16 bosons with linear and harmonic forces in 2D

In the 2D continuum (ħ = 1), 16 bosons have H = Σ pᵢ²/2 + Σ (rᵢⱼ + rᵢⱼ²/10), with 120 pairs. Bound the lowest energy E at zero total momentum.

Final and intermediate bounds are rounded outwards (lower ones down, upper ones up), with their coefficients rounded in the safe direction. Gaps come from the printed numbers.

1. Hall and Post's identity. At zero total momentum Σ pᵢ² = Σ (pᵢ − pⱼ)²/16, so H is 1/8 of a sum over pairs of h = −∇² + 8r + 0.8r².

2. A Coulomb envelope. Positive powers of r are convex in 1/r, so they lie above their tangents, and −∇² − g/r ≥ −g²/(2ℓ + 1)² at angular momentum ℓ.
Touching at r = 0.4, h ≥ −∇² + 6.784 − 1.3824/r ≥ 6.784 − 1.3824²/1 ≥ 4.872.
So E ≥ 15·4.872 = 73.08.

3. Local energies. If φu > 0 and Q = r(h − ε)(φu)/φ ≥ 0, then h ≥ ε at that angular momentum, by Barta's inequality. The polynomial u is the series solution of Q = 0, cut off and rounded down.
ε = 6.7, φ = exp(−2r − 0.35r²): Q = −ru″ − (1 − 4r − 1.4r²)u′ + (2 − 9.3r + 5.2r² + 0.31r³)u.
Then u = 1 + 2r gives Q ≥ 2.7r − 10.6r² + 10.7r³ + 0.62r⁴ ≥ 0, as 10.6² ≤ 4·2.7·10.7.
ε = 7.10, φ = exp(−2.7r − 0.35r²): Q = −ru″ − (1 − 5.4r − 1.4r²)u′ + (2.7 − 12.99r + 4.22r² + 0.31r³)u.
Then u = 1 + 2.7r + 2.22r² gives Q ≥ 2.897r² − 10.92r³ + 10.20r⁴ + 0.6882r⁵ ≥ r²(r − 0.51)²(10.9 + 0.6882r), term by term.
ε = 7.22, φ = exp(−3.3r − 0.35r²): Q = −ru″ − (1 − 6.6r − 1.4r²)u′ + (3.3 − 16.71r + 3.38r² + 0.31r³)u.
Then u = 1 + 3.3r + 3.99r² + 2.07r³ gives Q ≥ 0.062r² + 3.780r³ − 11.39r⁴ + 8.233r⁵ + 0.6417r⁶ ≥ r³(r − 0.644)²(9.059 + 0.6417r), term by term.
ε = 7.25, φ = exp(−3.7r − 0.35r²): Q = −ru″ − (1 − 7.4r − 1.4r²)u′ + (3.7 − 19.54r + 2.82r² + 0.31r³)u.
Then u = 1 + 3.7r + 5.38r² + 3.91r³ + 1.37r⁴ gives Q ≥ 0.01r + 0.042r² + 0.0318r³ + 1.960r⁴ − 6.404r⁵ + 5.075r⁶ + 0.4247r⁷ ≥ r⁴(r − 0.59)²(5.57 + 0.4247r), term by term.
The first polynomial gives E ≥ 15·6.7 = 100.5, and the last E ≥ 15·7.25 = 108.75.

4. A trial state. With all 16 in exp(−r²/2), the relative motion has the oscillator energy 15, half of it kinetic, and Σ⟨rᵢⱼ⟩ = 120·√(π/2) ≤ 150.40 and Σ⟨rᵢⱼ²⟩ = 120·2 = 240.

5. The upper bound. Stretching that state by t gives ⟨H⟩ ≤ 15/(2t²) + 150.4t + 24t². At t = 0.44, E ≤ 109.57.

Result: 108.75 ≤ E ≤ 109.57. Relative to the trial state's kinetic energy, (15/2)/0.44² ≈ 38.7, the gaps are 94.3% (Coulomb envelope), 23.4% (first polynomial) and 2.1% (last polynomial). The pair's numerical solution, which guided each ε, would give 109.23 (uncertified).

Second case. 16 bosons have H = Σ pᵢ²/2 + Σ (rᵢⱼ + rᵢⱼ²), with 120 pairs.

1. Hall and Post's identity. At zero total momentum Σ pᵢ² = Σ (pᵢ − pⱼ)²/16, so H is 1/8 of a sum over pairs of h = −∇² + 8r + 8r².

2. A Coulomb envelope.
Touching at r = 0.33, h ≥ −∇² + 7.8936 − 1.446192/r ≥ 7.8936 − 1.446192²/1 ≥ 5.802.
So E ≥ 15·5.802 = 87.03.

3. Local energies.
ε = 9.1, φ = exp(−1.7r − 1.1r²): Q = −ru″ − (1 − 3.4r − 4.4r²)u′ + (1.7 − 7.59r + 0.52r² + 3.16r³)u.
Then u = 1 + 1.7r gives Q ≥ 1.08r − 4.91r² + 4.04r³ + 5.37r⁴ ≥ r(r − 0.36)²(7.90 + 5.37r), term by term.
ε = 9.41, φ = exp(−2.4r − 1.1r²): Q = −ru″ − (1 − 4.8r − 4.4r²)u′ + (2.4 − 10.77r − 2.56r² + 3.16r³)u.
Then u = 1 + 2.4r + 1.627r² gives Q ≥ 0.002r + 1.676r² − 6.1892r³ + 3.4188r⁴ + 5.1413r⁵ ≥ r²(r − 0.45)²(8.04 + 5.1413r), term by term.
ε = 9.48, φ = exp(−2.9r − 1.1r²): Q = −ru″ − (1 − 5.8r − 4.4r²)u′ + (2.9 − 13.49r − 4.76r² + 3.16r³)u.
Then u = 1 + 2.9r + 2.935r² + 1.270r³ gives Q ≥ 0.0065r² + 1.3718r³ − 5.1749r⁴ + 3.2294r⁵ + 4.0132r⁶ ≥ r³(r − 0.441)²(6.769 + 4.0132r), term by term.
ε = 9.505, φ = exp(−3.5r − 1.1r²): Q = −ru″ − (1 − 7r − 4.4r²)u′ + (3.5 − 17.355r − 7.4r² + 3.16r³)u.
Then u = 1 + 3.5r + 4.848r² + 3.566r³ + 1.447r⁴ gives Q ≥ 0.003r + 0.0035r² + 0.00036r³ + 5.9485r⁴ − 10.715r⁵ + 0.56076r⁶ + 4.5725r⁷ ≥ r⁴(r − 0.844)²(8.279 + 4.5725r), term by term.
The first polynomial gives E ≥ 15·9.1 = 136.5, and the last E ≥ 15·9.505 ≥ 142.57.

4. A trial state. As in the last case.

5. The upper bound. Stretching that state by t gives ⟨H⟩ ≤ 15/(2t²) + 150.4t + 240t². At t = 0.36, E ≤ 143.12.

Result: 142.57 ≤ E ≤ 143.12. Relative to the trial state's kinetic energy, (15/2)/0.36² ≈ 57.9, the gaps are 96.9% (Coulomb envelope), 11.4% (first polynomial) and 0.95% (last polynomial). The pair's numerical solution would give 142.99 (uncertified).